The four lowest ⁴S levels of Ar¹⁵⁺, by Lehmann's method

Ar¹⁵⁺ has three electrons around a clamped point nucleus of charge Z = 18. In the continuum, H = Σᵢ(pᵢ²/2 − 18/rᵢ) + Σᵢ<ⱼ 1/rᵢⱼ hartree. The sector ⁴S has spin 3/2, L = 0 and even parity, with multiplets at E₁ ≤ E₂ ≤ …. Enclose E₁, E₂, E₃ and E₄.

Bounds and ranges are rounded outwards (lower ends down, upper ends up), with c and η rounded up. Gaps and the last table's ranges come from the printed numbers.

For a large nuclear charge Z, first-order perturbation theory gives:
order as Z → ∞ | configuration | energy | at Z = 18
1 | 93.8% 1s2s3s and 6.2% 1s2p3p | −(49/72)Z² + 0.3539Z | −214.13
2 | 93.8% 1s2p3p and 6.2% 1s2s3s | −(49/72)Z² + 0.4242Z | −212.86
3 | 97.4% 1s2s4s and 2.6% 1s2p4p | −(21/32)Z² + 0.2909Z | −207.39
4 | 97.4% 1s2p4p and 2.6% 1s2s4s | −(21/32)Z² + 0.3414Z | −206.48
5 | 99.0% 1s2s5s and 1.0% 1s2p5p | −(129/200)Z² + 0.2571Z | −204.35

Lehmann's method needs a proved count of the ⁴S levels below some ρ. Bazley's inequality 1/r₁₂ ≥ P(P r₁₂ P)⁻¹P gives solvable Hamiltonians below H, where P projects on pairs from a set of hydrogenic and compact Slater-type orbitals. All omitted orbitals of each l are lowered to the first of them (marked ≥) and feel no repulsion, so the lowest state that uses one is infinitely degenerate, and caps every bound.
orbitals | states | cap (core + omitted orbitals) | E₁ ≥ | E₂ ≥ | E₃ ≥ | E₄ ≥ | E₅ ≥
no repulsion | – | – | −220.5 | −220.5 | −212.625 | −212.625 | −208.98
1s–5s, 2p–5p | 40 | ³S + ≥6s at −203.972 | −214.792 | −213.843 | −207.971 | −207.295 | −204.907
1s–6s, 2p–5p + 5 compact | 191 | ³P° + ≥6p at −203.057 | −214.319 | −213.264 | −207.566 | −206.785 | −204.527
1s–6s, 2p–5p + 25 compact | 1767 | ³P° + ≥6p at −203.019 | −214.277 | −213.112 | −207.512 | −206.677 | −204.459
1s–10s, 2p–5p + 25 compact | 2417 | ³P° + ≥6p at −203.019 | −214.277 | −213.112 | −207.512 | −206.677 | −204.456

From above, 600 Gaussians exp(−Σ aᵢⱼ rᵢ·rⱼ), projected on ⁴S, give E₁ ≤ −214.271172, E₂ ≤ −213.09760, E₃ ≤ −207.50649 and E₄ ≤ −206.6565. E₁ and E₂ are at least 1.1 apart; E₂ and E₃ are at least 5.5 apart; E₃ and E₄ are at least 0.82 apart; E₄ and E₅ are at least 2.2 apart. So exactly four levels lie below ρ = −204.456.

If (H − x)(H − ρ)/(H + c) is negative on a j-dimensional trial space, with H + c > 0, at least j levels lie between x and ρ. For normalized Ritz vectors ψᵢ with values Uᵢ, the inverse is needed only on Rᵢ = (H − Uᵢ)ψᵢ, and only from above (Goerisch). Split H into kinetic and potential energy, T + V. In this sector H ≥ −214.277, so a dilation gives 0.82T + V ≥ −214.277/0.82. Hence H + c ≥ 0.18(T + 40) for c = 268.6 ≥ 0.18 × 40 + 214.277/0.82. Heat kernels then give a matrix η ≥ ⟨Rᵢ,(T + 40)⁻¹Rⱼ⟩. As (ρ + c)/0.18 ≤ 357, level i loses about 357ηᵢᵢ/(ρ − Uᵢ) while that is well below the spacings. Otherwise a higher vector's loss can drag down the levels beneath it. The proved bounds solve the whole 4×4 problem, in ball arithmetic.
25 Gaussians (1.6 s): U = −213.903, −212.438, −207.096, −204.063. The last isn't below ρ, so this count gives no lower bound.
80 Gaussians (5.7 s):
  U₁ = −214.256, ‖R₁‖² = 3490, η₁₁ = 0.0138, proved E₁ ≥ −214.883
  U₂ = −213.056, ‖R₂‖² = 5260, η₂₂ = 0.0327, proved E₂ ≥ −214.35
  U₃ = −207.488, ‖R₃‖² = 3340, η₃₃ = 0.0164, proved E₃ ≥ −211.99
  U₄ = −206.610, ‖R₄‖² = 5410, η₄₄ = 0.0359, proved E₄ ≥ −209.28
250 Gaussians (29 s):
  U₁ = −214.2707, ‖R₁‖² = 780, loss ≈ 357 × 4.71×10⁻⁴/9.81 = 0.017, proved E₁ ≥ −214.2880
  U₂ = −213.0963, ‖R₂‖² = 1190, loss ≈ 357 × 0.00134/8.64 = 0.055, proved E₂ ≥ −213.1517
  U₃ = −207.5059, ‖R₃‖² = 1010, loss ≈ 357 × 6.28×10⁻⁴/3.05 = 0.074, proved E₃ ≥ −207.5801
  U₄ = −206.654, ‖R₄‖² = 1220, loss ≈ 357 × 0.00209/2.20 = 0.34, proved E₄ ≥ −206.990
600 Gaussians (200 s):
  U₁ = −214.271172, ‖R₁‖² = 289, loss ≈ 357 × 2.74×10⁻⁵/9.82 = 0.0010, proved E₁ ≥ −214.272167
  U₂ = −213.09760, ‖R₂‖² = 305, loss ≈ 357 × 8.02×10⁻⁵/8.64 = 0.0033, proved E₂ ≥ −213.10092
  U₃ = −207.50649, ‖R₃‖² = 309, loss ≈ 357 × 5.61×10⁻⁵/3.05 = 0.0066, proved E₃ ≥ −207.51306
  U₄ = −206.6565, ‖R₄‖² = 343, loss ≈ 357 × 1.86×10⁻⁴/2.20 = 0.030, proved E₄ ≥ −206.6866

Lower bounds with 600 Gaussians, and gaps relative to binding energies of about 15.1, 13.9, 8.34 and 7.49:
method | E₁ | E₂ | E₃ | E₄
comparison Hamiltonian | −214.277 (0.039%) | −213.112 (0.10%) | −207.512 (0.066%) | −206.677 (0.27%)
Lehmann without the weight 1/(H + c) | −363 (985%) | −308.7 (688%) | −248.6 (493%) | −243.6 (493%)
one vector, ρ = the next comparison level | −214.27799 (0.045%) | −213.10245 (0.035%) | −207.5297 (0.28%) | −206.6866 (0.40%)
one vector, ρ = the bound just proved for the level above | −214.27794 (0.045%) | −213.10246 (0.035%) | −207.5300 (0.28%) | −206.6866 (0.40%)
all four vectors together | −214.272167 (0.0066%) | −213.10092 (0.024%) | −207.51306 (0.079%) | −206.6866 (0.40%)
For E₁, moving ρ from −213.112 to −204.456 by including the higher vectors narrows the gap by a factor of 6.9.

The ⁴S continuum starts at the lowest ³S level of Ar¹⁶⁺, which a separate calculation puts in [−199.16502, −199.16497]. The best enclosures follow, with each binding energy also written as 128/ν². The last two columns are the trial states', and uncertified.
i | Eᵢ | Eᵢ − E₁ | binding | ν | ⟨Σrᵢ⟩ | repulsion
1 | [−214.272167, −214.271172] | 0 | [15.1061, 15.1072] | [2.91080, 2.91092] | 1.22 | 6.086
2 | [−213.10092, −213.09760] | [1.1702, 1.1746] | [13.9325, 13.9360] | [3.03065, 3.03104] | 1.14 | 7.166
3 | [−207.512, −207.50649] | [6.7591, 6.7657] | [8.3414, 8.3471] | [3.9159, 3.9173] | 1.87 | 5.001
4 | [−206.677, −206.6565] | [7.594, 7.616] | [7.491, 7.513] | [4.1276, 4.1337] | 1.79 | 5.789